Onsager's bound for 42 ions in a round harmonic trap

42 classical point ions move in three dimensions: 20 of kind A (charge q = 1, stiffness s = 1), 10 of kind B (charge q = 3, stiffness s = 2) and 12 of kind C (charge q = 2, stiffness s = 8). A pair at distance r has the energy qq′/r, and the trap gives each particle qsρ²/2, where ρ is its distance from the centre. Enclose the lowest energy E₀.

Bounds are rounded outwards (lower ones down, upper ones up). Percentage gaps come from the printed bounds.

Onsager's idea is to smear each charge over a ball of radius a. By Newton's theorem that can only lower the repulsions, and it adds the self-energy 3q²/(5a). The result is a charged fluid, whose energy is convex in its density, so it can't lie below the fluid's equilibrium.

The fluid. A layer that encloses the charge y balances at ρ³ = y/s, and adds (3/2)(sy²)^(1/3) per unit charge, whose integral is 0.9(sy⁵)^(1/3). Stiffer kinds lie inside, with empty gaps between them.
kind | y | ρ | energy
C | 0 to 24 | 0 to 1.442 | 359.4
B | 24 to 54 | 2.289 to 3 | 648.4
A | 54 to 74 | 3.78 to 4.198 | 479.6
The total is 1487.4.

Smearing also raises a particle's trap energy by (3/10)qsa². The two costs are least at a³ = q/s, when the ball has the fluid's density, and then total 0.9q²/a. The table uses the unrounded a.
kind | a | cost each | cost in all
A | 1 | 0.9 | 18.0
B | 1.1447 | 7.076 | 70.8
C | 0.63 | 5.71464 | 68.6
Subtracting 157.4 gives E₀ ≥ 1330.0.

The best of 300 numerical descents gives 1330.0 ≤ E₀ ≤ 1350.1. Its particles lie at these ρ:
kind | fluid | crystal | 2a | median distance to the nearest particle of any kind
A | 3.78–4.20 | 20 at 3.81–3.88 | 2.00 | 2.31
B | 2.29–3.00 | 10 at 2.59–2.61 | 2.29 | 1.85
C | 0.00–1.44 | 12 at 0.99–1.04 | 1.26 | 1.03

Overlapping balls account for 1.0% of the gap (uncertified, from unrounded values): 3 BC pairs within 1.77, the closest at 1.74 (under 0.1%) and 30 CC pairs within 1.26, the closest at 1.01 (1.0%). The rest is the smeared crystal's energy above the fluid's. Relative to the correlation energy, 137.3, by which the crystal undercuts the 1487.4 of the fluid, the gap is 15%. Other shapes, each at its best size, do no better:
smearing | lower bound | gap
hollow spheres | 1322.1 | 20%
Gaussian clouds | 1324.6 | 19%
balls of one radius, 0.834 | 1316.9 | 24%

By the virial theorem the trap holds a third of E₀, so in any ground state its energy is between 443.3 and 450.1.